Classical Heisenberg spins on the chain, with J₁, J₃ and J₄

The infinite chain has a site at every integer x, and R is the distance between two sites. Each site has a classical unit vector S in three dimensions, and H = Σ J Sᵢ·Sⱼ, counting each pair once, with couplings labelled by symmetry class.

class | R² | example | pairs per site
1 | 1 | 0 to 1 | 1
3 | 9 | 0 to 3 | 1
4 | 16 | −3 to 1 | 1

Bound the ground-state energy per site, E₀, for (J₁, J₃, J₄) = (−12, 1, 1), (3, −1, 2), (−6, 1, −5) and (4, −2, −1).

Decimal bounds are rounded outwards (lower ones down, upper ones up). The field that saturates the spins is rounded up, and gaps come from the printed bounds.

The Luttinger–Tisza method relaxes |S| = 1 on every site to ⟨|S|²⟩ = 1 on average. The energy is then a quadratic form in Fourier modes, so E₀ ≥ min λ(k), where λ is Λ = ½ Σ J e^(ik·r), summed over the separations r. Here k·r = ux.
Λ = J₁ cos u + J₃ cos 3u + J₄ cos 4u

Symmetric points of the zone give:
k₁ = 0°: J₁ + J₃ + J₄
k₂ = 180°: J₄ − J₁ − J₃

For (−12, 1, 1), in terms of each class's mean C = ⟨Sᵢ·Sⱼ⟩, the energy per site is E = −12C₁ + C₃ + C₄ ≥ −14. A squared sum of the spins a, b, c, … of a cluster is never negative, and averaging it over the cluster's symmetry images constrains these means. Brackets give the classes of its pairs. Elaborate squares can do better than simple ones, but are listed only where they match the best bound from λ.
On the straight row a at −2, b at 0, c at 1, d at 2 [bc, cd in class 1; ab, bd in a further class 2, with R² = 4; ac in 3; ad in 4], L₁ = ⟨|a − b + 2c − d|²⟩ = 7 − 8C₁ + 4C₃ − 2C₄ ≥ 0.
On the straight row a at −3, b at 0, c at 1 [bc in 1; ab in 3; ac in 4], ⟨|a − b + 2c|²⟩ = 6 − 4C₁ − 2C₃ + 4C₄, so L₂ = 3 − 2C₁ − C₃ + 2C₄ ≥ 0. So E + 25/2 = (1/2)L₁ + L₂ + 6(1 − C₁) ≥ 0.
In floating point, λ = −10, 12 at the symmetric points. Along k = q, with t = cos q, λ = 8t⁴ + 4t³ − 8t² − 15t + 1, which is least at t = 0.8538. The least found is −10.8980, at k = 31.4°. A grid of N steps along each reciprocal period misses at most B(2π/N)²/8, where B sums bounds on Λ's second derivatives in those phases. With B = 37, the grids N = 8, 64, 8192 (refined only where needed, in interval arithmetic) have the least λ = −10.1924, −10.8798, −10.89797, and so prove E₀ ≥ −13.1, −10.925, −10.8980.
Coplanar spins at azimuth k·r on the site at r, with k = 31.4°, all at polar angle 90° (as whenever none is given), have C = (0.85355, −0.07324, −0.58212) and E ≤ −10.8979. So −10.8980 ≤ E₀ ≤ −10.8979. Relative to the size of the upper bound, the gaps were 28% (bonds), 15% (squares) and 0.00092% (Luttinger–Tisza, all from the grid and rounding). The lower bound used only ⟨|S|²⟩ = 1, so it holds for every mode. The uniform mode has eigenvalue −10, so at magnetization M, E ≥ −10.8980 + 0.898M², and a field h ≥ 1.80, which adds −hM, saturates the spins.

For (3, −1, 2), E = 3C₁ − C₃ + 2C₄ ≥ −6.
On the sites of L₂, ⟨|a + b + 2c|²⟩ = 6 + 4C₁ + 2C₃ + 4C₄, so L₃ = 3 + 2C₁ + C₃ + 2C₄ ≥ 0.
On the sites of L₁, L₄ = ⟨|b + 2c + d − a|²⟩ = 7 + 8C₁ − 4C₃ − 2C₄ ≥ 0. So E + 81/16 = (1/4)L₃ + (5/16)L₄ + (17/8)(1 + C₄) ≥ 0.
Here λ = 4, 0 at the symmetric points. Along k = q, with t = cos q, λ = 16t⁴ − 4t³ − 16t² + 6t + 2, which is least at t = −0.7071. The least found is −4.8284, at k = 135°. With B = 44, the grids N = 8, 64, 8192 each have the least λ = −4.8284, and so prove E₀ ≥ −8.3, −4.882, −4.8285.
Coplanar spins with k = 135° have C = (−0.7071, 0.7071, −1) and E ≤ −4.8284. So −4.8285 ≤ E₀ ≤ −4.8284. The gaps were 24% (bonds), 4.8% (squares) and 0.0021% (Luttinger–Tisza, all from the grid and rounding).

For (−6, 1, −5), E = −6C₁ + C₃ − 5C₄ ≥ −12.
On the sites of L₂, ⟨|a + b − 2c|²⟩ = 6 − 4C₁ + 2C₃ − 4C₄, so L₅ = 3 − 2C₁ + C₃ − 2C₄ ≥ 0. So E + 10 = L₅ + 4(1 − C₁) + 3(1 − C₄) ≥ 0.
Here λ = −10, 0 at the symmetric points. The least found is −10, at k₁.
Collinear spins with k = 0° have C = (1, 1, 1) and E = −10. So E₀ = −10. The gaps were 20% (bonds) and 0 (squares).

For (4, −2, −1), E = 4C₁ − 2C₃ − C₄ ≥ −7. Better, E + 7/2 = (1/2)L₄ ≥ 0.
Here λ = 1, −3 at the symmetric points. Along k = q, with t = cos q, λ = −8t⁴ − 8t³ + 8t² + 10t − 1, which is least at t = −1/2. The least found is −7/2, at k = 120°.
Coplanar spins with k = 120° have C = (−1/2, 1, −1/2) and E = −7/2. So E₀ = −7/2. The gaps were 100% (bonds) and 0 (squares).